Quantum energy of scalar vibrations on the stacked triangular lattice at T = 1/10

The infinite stacked triangular lattice has a site at each integer (r₁,r₂,r₃). Bonds join sites that differ by (1,0,0), (0,1,0), (0,0,1) or (1,−1,0). Each site has one displacement u, with mass 1. Bonds have energy ½κ(u − u′)², with κ = 1 on every bond. With ħ and Boltzmann's constant 1, bound W, the excess of the quantum over the classical mean energy per mode.

Bounds are rounded outwards (lower ones down, upper ones up), and the gaps between them come from the printed numbers.

W is the mean of g = T(y coth y − 1), y = 5√x, over the eigenvalues x = ω² of D, the matrix of force constants. As a sum of 2Tx/(x + ν²) over Matsubara frequencies ν, g(x) has derivatives of alternating sign. The largest absolute row sum of D is 16, so x ≤ 16.

Summing the squares in a row of Dᵏ gives the diagonal of D²ᵏ.
D²: 8² + 8×1² = 72; D⁴: 72² + 2×16² + 6×14² + 18×2² + 8×1² = 6952; D⁶: 692² + 2×213² + 6×165² + 18×42² + 2×24² + 6×18² + 12×6² + 36×3² + 8×1² = 768564.

For k = 0, 1, …, the moments mₖ = ⟨xᵏ⟩ begin 1, 8, 72, 692, 6952, 72168, 768564, 8355096. The means of (16 − x)xᵏ begin 8, 56, 460, 4120, 39064, 386124.

A Gauss, Radau or Lobatto rule replaces the spectrum by a few weighted nodes with the same moments up to order K, fixing none, one or both ends of x's range as nodes. The others are the roots of a polynomial that is orthogonal under the weight which vanishes at those ends. The rule integrates a Hermite interpolant of g, whose remainder has one sign, so rules with a node at 0 give lower bounds and the others upper bounds.
K = 1: Lobatto gives (1/2) g(0) + (1/2) g(16), so W ≥ 0.950.
   Gauss gives g(8), so W ≤ 1.315.
K = 2: Radau gives (1/9) g(0) + (8/9) g(9), so W ≥ 1.244.
   Radau gives (8/9) g(7) + (1/9) g(16) ≈ 1.0870 + 0.2111, so W ≤ 1.299.
K = 3: Lobatto gives (17/230) g(0) + 0.8756 g(115/14) + (11/218) g(16) ≈ 0 + 1.167 + 0.096, so W ≥ 1.263.
   Gauss, from the roots of 2x² − 29x + 88, gives 0.3718 g((29 − √137)/4) + 0.62815 g((29 + √137)/4) ≈ 0.3494 + 0.9391, so W ≤ 1.289.
K = 4: Radau, from the roots of 22x² − 362x + 1355, gives (43/1355) g(0) + 0.4773 g(5.758) + 0.49098 g(10.697) ≈ 0 + 0.5249 + 0.7538, so W ≥ 1.2787.
   Radau, from the roots of 34x² − 450x + 1195, gives 0.28239 g(3.6772) + 0.70168 g(9.5581) + (43/2699) g(16) ≈ 0.2425 + 1.0145 + 0.0303, so W ≤ 1.2873.
K = 5: Lobatto, from the roots of 1195x² − 18274x + 62190, gives 0.02400 g(0) + 0.3902 g(5.112) + 0.57857 g(10.180) + 0.007207 g(16) ≈ 0 + 0.4021 + 0.8651 + 0.0137, so W ≥ 1.2809.
   Gauss, from the roots of 43x³ − 906x² + 5526x − 8732, gives 0.137184 g(2.44957) + 0.52632 g(7.3664) + 0.336498 g(11.2538) ≈ 0.09364 + 0.66161 + 0.53077, so W ≤ 1.2861.
K = 6: Radau, from the roots of 2183x³ − 50888x² + 361048x − 744647, gives 0.01284 g(0) + 0.2042 g(3.632) + 0.5222 g(8.136) + 0.26072 g(11.543) ≈ 0 + 0.1742 + 0.6925 + 0.4168, so W ≥ 1.2835.
   Radau, from the roots of 5969x³ − 118204x² + 667008x − 946361, gives 0.1103 g(2.147) + 0.4704 g(6.803) + 0.416869 g(10.8522) + 0.002443 g(16) ≈ 0.0698 + 0.5664 + 0.6450 + 0.0046, so W ≤ 1.2858.

Gaps are relative to the last row's midpoint, W ≈ 1.29, and some odd K are skipped.
K | W ≥ | W ≤ | gap/W
6 | 1.2835 | 1.2858 | 0.18%
7 | 1.2840 | 1.2855 | 0.12%
8 | 1.28463 | 1.28541 | 0.060%
10 | 1.28497 | 1.28529 | 0.025%
12 | 1.28509 | 1.28523 | 0.011%
14 | 1.285147 | 1.285207 | 0.0047%
16 | 1.285168 | 1.285197 | 0.0022%
These rules and 16 exact moments took 0.1 s. The Wigner–Kirkwood series begins 20/3 − 100 + 432500/189 − 10862500/189 ≈ −55279, with growing terms. Over a range of T, K = 8 gives:
T | W ≥ | W ≤
2/5 | 0.992173 | 0.992180
1/5 | 1.18536 | 1.18560
1/10 | 1.28463 | 1.28541
1/20 | 1.3343 | 1.3355
1/40 | 1.3591 | 1.3605

The derivatives of √x and ln x alternate too, so the K = 16 rules put the zero-point energy per mode at 1.38505 ≤ ⟨ω⟩/2 ≤ 1.38519. For the classical free energy T⟨ln(ω/T)⟩ they give only the upper bound 0.3294, since the lower rule has a node at ω = 0.